The electron repulsion of triplet HON from density matrices under an energy cap

HON lies in the yz plane, with z pointing from O to N and H on the +y side. It has O–H = 0.98 Å, O–N = 1.31 Å and ∠HON = 109°. Ĥ is the Coulomb Hamiltonian of 10 electrons (6 more are frozen) in 8 orbitals: 4a′² 5a′² 1a″² 6a′² 7a′¹ 2a″¹ of Hartree–Fock (ROHF) in cc-pVDZ, and the 2 virtual combinations closest to the STO-3G space. Its rounded integrals define a finite-basis problem, not the continuum one. Energies are in mEh, with totals counted from E(ROHF) = −129.804 Eh. The spin-averaged Fock levels are 4a′ −970 (50% on N), 5a′ −699 (64% on O), 1a″ −606 (89% on O), 6a′ −591 (53% on N), 7a′ −151 (94% on N), 2a″ −123 (89% on N), 8a′ 490 (55% on H) and 9a′ 609 (49% on N). Percentages are uncertified weights of orbitals on atoms and, below, of vectors in excitations i → a of the ROHF determinant (only the largest are listed).

ψ is the lowest of 768 ³A″ states (in Cs), and A is the electron repulsion, Σ1/r_ij over pairs of the 10 active electrons (in Eh). Operators are projected on these states. Enclose ⟨A⟩ in ψ by semidefinite programs over the 616 elements of the spin-averaged one- and two-electron density matrices, given the electron number N, the spin S and an upper bound U on the energy. Only the mean of S² is imposed, which is weaker than working in the state of largest S_z. Bounds are rounded outwards. Widths are taken from the printed bounds; other table entries, intermediate steps and diagnostics use unrounded values.

On the ³A″ states, verified factorizations give A₋ = 19.49 ≤ A ≤ A₊ = 26.19. Every state has ⟨O†O⟩ ≥ 0 for O ~ aa (D), a†a† (Q) and a†a (G), and ⟨O†O + OO†⟩ ≥ 0 for aaa (T1). For O ~ a†a that keep its spin and spatial symmetry, the eigenstate ψ also obeys 16 Brillouin equations ⟨[Ĥ, O]⟩ = 0 (B) and, being the lowest, stability, ⟨[O†, [Ĥ, O]]⟩ ≥ 0 (St). So ⟨A⟩ lies between the extremes of A over all density matrices that pass these tests and have ⟨Ĥ⟩ ≤ U; no gap is needed. With U = −54.96, from full CI, verified dual solutions give these intervals, whose widths are in units of 0.111, the distance from ROHF's 21.844 to the uncertified true 21.733:
conditions | largest block | seconds | energy ≥ | ⟨A⟩ | width
D and occupations ≤ 2 | 24 | 1.0 | −6808 | [12.97, 23.45] | 94
DQ | 24 | 1.4 | −885 | [18.33, 22.53] | 38
DQG | 40 | 3.1 | −74 | [21.37, 22.01] | 5.8
DQG + B | 40 | 2.9 | −74 | [21.56, 21.79] | 2.1
DQG + T1 | 94 | 12 | −67 | [21.46, 21.96] | 4.5
DQG + T1 + B | 94 | 11 | −67 | [21.62, 21.78] | 1.4

B removes 64% of the DQG width. It cannot raise the energy bound, since the relaxed set is closed under orbital rotations. T1 takes the distance from that bound to U from 19.04 to 12.04, for which a square-root law predicts a width of 0.64×√(12.04/19.04) ≈ 0.51; it is 0.5. Keeping occupations between 0 and 2, DQG + B gives [21.55, 21.79] without D, [21.33, 21.84] without Q and [18.88, 21.91] without G.

On states of this N and S, with the squares O†O sorted by O's spin, the DQG certificates read, with rounded multipliers, A − 21.37 ⪰ 0.00808(U − Ĥ) + squares, whose mean in ψ includes 66% from singlet G, 14% from triplet G and 12% from singlet Q; and 22.01 − A ⪰ 0.00847(U − Ĥ) + squares, whose mean in ψ includes 60% from singlet G, 16% from triplet G and 14% from singlet Q. DQG's extreme one-electron density matrices (uncertified) differ most in:
element | at the minimum | in ψ | at the maximum
5a′–8a′ | 0.136 | 0.025 | −0.086
4a′–8a′ | −0.074 | 0.013 | 0.100
5a′–9a′ | −0.054 | 0.015 | 0.086
7a′–8a′ | 0.069 | 0.015 | −0.009
The minimum has |⟨[Ĥ, O]⟩| = 250 for the rotation of 5a′ into 8a′, and a violated doublet T1 condition, led by a(2a″) a(2a″) a(9a′). The maximum has |⟨[Ĥ, O]⟩| = 230 for the rotation of 4a′ into 8a′, and a violated doublet T1 condition, led by a(2a″) a(2a″) a(9a′).

Looser caps give these intervals, beside the extremes over genuine states under the same cap:
cap U | all ³A″ states (uncertified) | DQG | DQG + B | DQG + B + St
none | – | [19.48, 26.19] | [20.09, 25.81] | [20.47, 23.20]
0 (ROHF) | [21.21, 22.27] | [21.08, 22.32] | [21.43, 21.89] | [21.43, 21.89]
−52.9 (CISD) | [21.63, 21.84] | [21.35, 22.03] | [21.56, 21.80] | [21.56, 21.80]
−54.96 (full CI) | [21.7293, 21.7368] | [21.37, 22.01] | [21.56, 21.79] | [21.56, 21.79]

Under the ROHF cap, DQG + B gives a narrower interval than perfect knowledge of which density matrices belong to states would. With no cap, B and St leave 41% of DQG's interval, and B alone 85%. The ROHF value, 21.844, is first excluded by DQG + B, and DQG + T1 + B proves that correlation in this space lowers ⟨A⟩ by 0.06 to 0.23 Eh.